Sharing out the kinetic energy in H₅⁴⁺ as a piece of the square lattice

Nuclei 1–5, each of charge 1, are fixed in the xy plane at (0,0), (0,1), (1,1), (1,2) and (2,1). An electron in ℝ³, at distances r₁, …, r₅ from them, has H = −½Δ − 1/r₁ − … − 1/r₅ in atomic units. How well do fragments of fewer than 5 nuclei bound its ground energy E from below?

Bounds are rounded outwards (lower ones down, upper ones up). Gaps, and the percentages of them closed, come from the printed bounds.

The point group is Cs, and no two sites are equivalent. The distances are
site | to 1 | to 2 | to 3 | to 4 | to 5
1 | 0 | 1 | 1.41 | 2.24 | 2.24
2 | 1 | 0 | 1 | 1.41 | 2
3 | 1.41 | 1 | 0 | 1 | 1
4 | 2.24 | 1.41 | 1 | 0 | 1.41
5 | 2.24 | 2 | 1 | 1.41 | 0

If H is an average of Hamiltonians with charges on fewer sites, E is at least the average of their ground energies, since H's ground state is a trial state for each of these fragments. Single atoms do best with charge 5 each and the weights 1/5, 1/5, 1/5, 1/5 and 1/5, which gives E ≥ −12.5. For more sites, a search with linear programs picks weights, and charges in steps of 0.5. Beyond pairs it skips some sets of sites, favouring the most spread out. Pairs are certified in spheroidal coordinates, larger fragments by Birman–Schwinger.

With nearest-neighbour pairs:
−½Δ − 3/r₁ − 3/r₂ (sites 1 apart) ≥ −8.199, weight 1/3
−½Δ − 1.5/r₃ − 3/r₄ (sites 1 apart) ≥ −6.065, weight 1/3
−½Δ − 1.5/r₃ − 3/r₅ (sites 1 apart) ≥ −6.065, weight 1/3
The charges add up: (1/3)(3) = 1 on {1}; (1/3)(3) = 1 on {2}; (1/3)(1.5) + (1/3)(1.5) = 1 on {3}; (1/3)(3) = 1 on {4}; (1/3)(3) = 1 on {5}. So E ≥ −(1/3)(8.199) − (1/3)(6.065) − (1/3)(6.065) ≥ −6.777.

With all pairs:
−½Δ − 2.5/r₁ − 2.5/r₃ (sites 1.41 apart) ≥ −5.267, weight 1/5
−½Δ − 2.5/r₁ − 2.5/r₄ (sites 2.24 apart) ≥ −4.344, weight 1/5
−½Δ − 2.5/r₂ − 2.5/r₅ (sites 2 apart) ≥ −4.528, weight 2/5
−½Δ − 2.5/r₃ − 2.5/r₄ (sites 1 apart) ≥ −6.212, weight 1/5
The charges add up: (1/5)(2.5) + (1/5)(2.5) = 1 on {1}; (2/5)(2.5) = 1 on {2}; (1/5)(2.5) + (1/5)(2.5) = 1 on {3}; (1/5)(2.5) + (1/5)(2.5) = 1 on {4}; (2/5)(2.5) = 1 on {5}. So E ≥ −(1/5)(5.267) − (1/5)(4.344) − (2/5)(4.528) − (1/5)(6.212) ≥ −4.976.

With triples:
−½Δ − 1.5/r₁ − 1.5/r₂ − 2/r₅ (sites 1, 2.24, 2 apart) ≥ −3.858, weight 2/39
−½Δ − 2/r₁ − 1.5/r₃ − 1.5/r₄ (sites 1.41, 2.24, 1 apart) ≥ −4.176, weight 6/13
−½Δ − 1.5/r₂ − 1/r₃ − 1.5/r₅ (sites 1, 2, 1 apart) ≥ −3.273, weight 4/39
−½Δ − 2/r₂ − 1/r₃ − 2/r₅ ≥ −4.422, weight 5/39
−½Δ − 2/r₂ − 1.5/r₃ − 1.5/r₅ ≥ −4.694, weight 2/39
−½Δ − 2/r₂ − 1.5/r₄ − 2/r₅ (sites 1.41, 2, 1.41 apart) ≥ −4.516, weight 8/39
The charges add up: (2/39)(1.5) + (6/13)(2) = 1 on {1}; (2/39)(1.5) + (4/39)(1.5) + (5/39)(2) + (2/39)(2) + (8/39)(2) = 1 on {2}; (6/13)(1.5) + (4/39)(1) + (5/39)(1) + (2/39)(1.5) = 1 on {3}; (6/13)(1.5) + (8/39)(1.5) = 1 on {4}; (2/39)(2) + (4/39)(1.5) + (5/39)(2) + (2/39)(1.5) + (8/39)(2) = 1 on {5}. So E ≥ −(2/39)(3.858) − (6/13)(4.176) − (4/39)(3.273) − (5/39)(4.422) − (2/39)(4.694) − (8/39)(4.516) ≥ −4.195.

With quadruples:
−½Δ − 0.5/r₁ − 1/r₂ − 1.5/r₃ − 1/r₄ (sites 1, 1.41, 2.24, 1, 1.41, 1 apart) ≥ −3.486, weight 14/41
−½Δ − 0.5/r₁ − 1.5/r₂ − 1/r₃ − 1.5/r₅ (sites 1, 1.41, 2.24, 1, 2, 1 apart) ≥ −3.649, weight 5/41
−½Δ − 1.5/r₁ − 1.5/r₂ − 1.5/r₄ − 2/r₅ (sites 1, 2.24, 2.24, 1.41, 2, 1.41 apart) ≥ −4.984, weight 10/41
−½Δ − 1.5/r₁ − 1/r₃ − 1/r₄ − 1/r₅ (sites 1.41, 2.24, 2.24, 1, 1, 1.41 apart) ≥ −3.309, weight 3/41
−½Δ − 2/r₁ − 1.5/r₃ − 1.5/r₄ − 1/r₅ ≥ −4.993, weight 6/41
−½Δ − 1.5/r₂ − 1/r₃ − 1.5/r₅ (sites 1, 2, 1 apart) ≥ −3.273, weight 3/41
The charges add up: (14/41)(0.5) + (5/41)(0.5) + (10/41)(1.5) + (3/41)(1.5) + (6/41)(2) = 1 on {1}; (14/41)(1) + (5/41)(1.5) + (10/41)(1.5) + (3/41)(1.5) = 1 on {2}; (14/41)(1.5) + (5/41)(1) + (3/41)(1) + (6/41)(1.5) + (3/41)(1) = 1 on {3}; (14/41)(1) + (10/41)(1.5) + (3/41)(1) + (6/41)(1.5) = 1 on {4}; (5/41)(1.5) + (10/41)(2) + (3/41)(1) + (6/41)(1) + (3/41)(1.5) = 1 on {5}. So E ≥ −(14/41)(3.486) − (5/41)(3.649) − (10/41)(4.984) − (3/41)(3.309) − (6/41)(4.993) − (3/41)(3.273) ≥ −4.064.

All 5 nuclei together, with 10 Sturmian shells each, give −3.9027 ≤ E ≤ −3.8978 in 1.7 s. Gaps are measured from −3.8978.
fragments | site sets tried | lower | gap/(−E) | previous gap closed | added time
atoms | 5 | −12.5 | 221% | – | –
nearest-neighbour pairs | 4 | −6.777 | 74% | 67% | 0.4 s
all pairs | 10 | −4.976 | 28% | 63% | 0.3 s
triples | 7 | −4.195 | 7.6% | 72% | 20 s
quadruples | 4 | −4.064 | 4.3% | 44% | 20 s

By weight, the chosen pairs are 1.73 apart, against 1.47 over all 10 pairs. Searching again without one pair takes −4.976 to −5.272 for {2,5}, −5.120 for {1,4}, −5.115 for {1,3} and −5.114 for {3,4}. The pair bound lets each fragment choose its own state, with these uncertified moments:
state | ⟨−½Δ⟩ | ⟨1/r⟩ at 1 | ⟨1/r⟩ at 2 | ⟨1/r⟩ at 3 | ⟨1/r⟩ at 4 | ⟨1/r⟩ at 5
{1,3}, charges 2.5, 2.5 | 2.80 | 1.61 | – | 1.61 | – | –
{1,4}, charges 2.5, 2.5 | 2.82 | 1.43 | – | – | 1.43 | –
{2,5}, charges 2.5, 2.5 | 2.76 | – | 1.46 | – | – | 1.46
{3,4}, charges 2.5, 2.5 | 3.26 | – | – | 1.89 | 1.89 | –
all 5 | 1.3 | 0.784 | 1.12 | 1.45 | 0.991 | 0.848
On average they pay 2.88 of kinetic energy for 7.86 of attraction, where the real state pays 1.3 for 5.2.

The nuclei repel by at least 7.515, so the −6.777 from nearest-neighbour pairs, unlike the atoms' bound, puts this geometry above −0.5, the energy of hydrogen and 4 distant bare nuclei.